Excited levels of a sum of two powers, bounded by tangent power laws

In the continuum in three dimensions, H = −∇² + V(r) (ħ = 1, mass ½), with V(r) = √r − 1/√r. A level (n,ℓ) has n radial nodes and angular momentum ℓ. Bound (0,5), (1,4), (3,1), (2,3), (4,0), (0,8), (6,0), (2,8) and (0,20), with errors relative to each level's kinetic energy.

Bounds are rounded outwards (lower ones down, upper ones up). Errors and gaps come from the printed numbers.

Here V′ = 0.5(1/r + 1)/√r is positive, and V″ = −0.25(3 + r)/r^(5/2). If V is a convex function of h(r), each tangent c + a h lies below V and bounds every level from below, by min–max. Concavity gives upper bounds. Any contact radius t is valid. The tables round the best t, and give the tangent's a and c, the level in the potential a h, and the bound that results. Errors are measured from the middle of the node count's intervals, in the last table.

For h = −1/r, rV″ + 2V′ = 0.25(1/r + 3)/√r is positive, so V is convex in h. Then a = 0.5√t (1 + t) and c = 1.5√t − 0.5/√t. The Coulomb levels give E ≥ c − 0.25a²/N², with N = n + ℓ + 1. This is best where t³V′ = 0.5t^(3/2) (1 + t) equals 2N².
level | N | t | a | c | level of a h | lower | error
(0,5) | 6 | 6.9 | 10.376 | 3.7498 | −0.7476 | 3.002 | 8.8%
(1,4) | 6 | 6.9 | 10.376 | 3.7498 | −0.7476 | 3.002 | 26%
(3,1) | 5 | 5.9 | 8.380 | 3.4376 | −0.7022 | 2.735 | 65%
(2,3) | 6 | 6.9 | 10.376 | 3.7498 | −0.7476 | 3.002 | 41%
(4,0) | 5 | 5.9 | 8.380 | 3.4376 | −0.7022 | 2.735 | 81%
(0,8) | 9 | 9.7 | 16.662 | 4.5112 | −0.8569 | 3.654 | 6.1%
(6,0) | 7 | 7.9 | 12.508 | 4.0381 | −0.7982 | 3.239 | 84%
(2,8) | 11 | 11.5 | 21.1948 | 4.9393 | −0.9281 | 4.011 | 24%
(0,20) | 21 | 19.5 | 45.263 | 6.5106 | −1.1614 | 5.349 | 2.7%

For h = r², rV″ − V′ = −0.25(5/r + 3)/√r is negative, so V is concave in h. Then a = 0.25(1 + t)/t^(5/2) and c = 0.25(3t − 5)/√t. The oscillator gives E ≤ c + M√a, with M = 4n + 2ℓ + 3. This is best where t³V′ = 0.5t^(3/2) (1 + t) equals 0.5M².
level | M | t | a | c | level of a h | upper | error
(0,5) | 13 | 7.4 | 0.014097 | 1.5807 | 1.5435 | 3.125 | 7.2%
(1,4) | 15 | 8.3 | 0.011715 | 1.7268 | 1.6235 | 3.351 | 19%
(3,1) | 17 | 9.3 | 0.0097627 | 1.87730 | 1.67971 | 3.558 | 37%
(2,3) | 17 | 9.3 | 0.0097627 | 1.87730 | 1.67971 | 3.558 | 27%
(4,0) | 19 | 10.2 | 0.0084267 | 2.00392 | 1.74414 | 3.749 | 40%
(0,8) | 19 | 10.2 | 0.0084267 | 2.00392 | 1.74414 | 3.749 | 4.9%
(6,0) | 27 | 13.6 | 0.0053511 | 2.4269 | 1.9751 | 4.402 | 39%
(2,8) | 27 | 13.6 | 0.0053511 | 2.4269 | 1.9751 | 4.402 | 17%
(0,20) | 43 | 19.9 | 0.0029577 | 3.06550 | 2.33854 | 5.405 | 2.1%

For h = −1/√r, rV″ + 3V′/2 = 0.5/√r is positive, so V is convex in h. Then a = 1 + t and c = 2√t. By scaling, E ≥ c + ε a^(4/3), where ε is a node-count bound for −∇² − 1/√r.
level | ε | t | a | c | level of a h | lower | error
(0,5) | −0.14131 | 7 | 8.0000 | 5.2915 | −2.2610 | 3.030 | 5.2%
(1,4) | −0.13769 | 7.3 | 8.3000 | 5.4037 | −2.3139 | 3.089 | 15%
(3,1) | −0.14402 | 6.9 | 7.9000 | 5.2536 | −2.2660 | 2.987 | 34%
(2,3) | −0.13399 | 7.5 | 8.5000 | 5.4772 | −2.3243 | 3.152 | 23%
(4,0) | −0.13864 | 7.2 | 8.2000 | 5.3666 | −2.2925 | 3.074 | 40%
(0,8) | −0.1083 | 9.8 | 10.800 | 6.2610 | −2.5854 | 3.675 | 3.6%
(6,0) | −0.11013 | 9.6 | 10.600 | 6.1968 | −2.5644 | 3.632 | 42%
(2,8) | −0.09224 | 12 | 13.000 | 6.9282 | −2.8195 | 4.108 | 14%
(0,20) | −0.061851 | 19.6 | 20.600 | 8.8544 | −3.4928 | 5.361 | 1.7%

For h = √r, rV″ + V′/2 = −0.5/r^(3/2) is negative, so V is concave in h. Then a = 1/t + 1 and c = −2/√t. By scaling, E ≤ c + ε a^(4/5), where ε is a node-count bound for −∇² + √r.
level | ε | t | a | c | level of a h | upper | error
(0,5) | 3.4425 | 7.2 | 1.138889 | −0.745356 | 3.819962 | 3.0747 | 0.66%
(1,4) | 3.5728 | 7.8 | 1.1282 | −0.7161 | 3.9348 | 3.219 | 1.8%
(3,1) | 3.6474 | 8.1 | 1.12346 | −0.7027 | 4.0034 | 3.301 | 4.8%
(2,3) | 3.7028 | 8.4 | 1.11905 | −0.6901 | 4.0514 | 3.362 | 2.9%
(4,0) | 3.7934 | 8.8 | 1.11364 | −0.6742 | 4.1345 | 3.461 | 6.0%
(0,8) | 4.0232 | 10 | 1.10000 | −0.632456 | 4.341960 | 3.7096 | 0.33%
(6,0) | 4.3647 | 11.8 | 1.08475 | −0.5822 | 4.6582 | 4.076 | 4.8%
(2,8) | 4.5308 | 12.7 | 1.07874 | −0.5612 | 4.8140 | 4.253 | 1.1%
(0,20) | 5.6054 | 19.7 | 1.0507614 | −0.450606 | 5.831898 | 5.38130 | 0.077%

A validated node count gives the true levels. They are shown with the gap between the best bounds above, the uncertified kinetic energy and mean radius, and the local power 1 + rV″/V′ there:
level | E between | envelope gap | ⟨T⟩ | ⟨r⟩ | power
(0,5) | 3.06965 and 3.06966 | 5.8% | 0.765 | 7.29 | 0.38
(1,4) | 3.2045 and 3.2046 | 16% | 0.790 | 8.03 | 0.39
(3,1) | 3.2618 and 3.2619 | 39% | 0.809 | 8.60 | 0.40
(2,3) | 3.3387 and 3.3388 | 26% | 0.815 | 8.77 | 0.40
(4,0) | 3.4105 and 3.4106 | 46% | 0.837 | 9.36 | 0.40
(0,8) | 3.70671 and 3.70672 | 4.0% | 0.869 | 10.1 | 0.41
(6,0) | 4.0305 and 4.0306 | 47% | 0.941 | 12.5 | 0.43
(2,8) | 4.2427 and 4.2428 | 15% | 0.965 | 13.1 | 0.43
(0,20) | 5.380394 and 5.380395 | 1.7% | 1.17 | 19.8 | 0.45

Of the eight steps between these levels in order of energy, the envelopes prove (0,5) < (1,4), (4,0) < (0,8), (6,0) < (2,8) and (2,8) < (0,20). Convexity in −1/r itself (Baumgartner–Grosse–Martin) puts (1,4) above (0,5), (2,3) above (1,4) and (4,0) above (3,1), in fact by 0.13, 0.13 and 0.15. Concavity in r² puts (3,1) below (2,3), in fact by 0.077.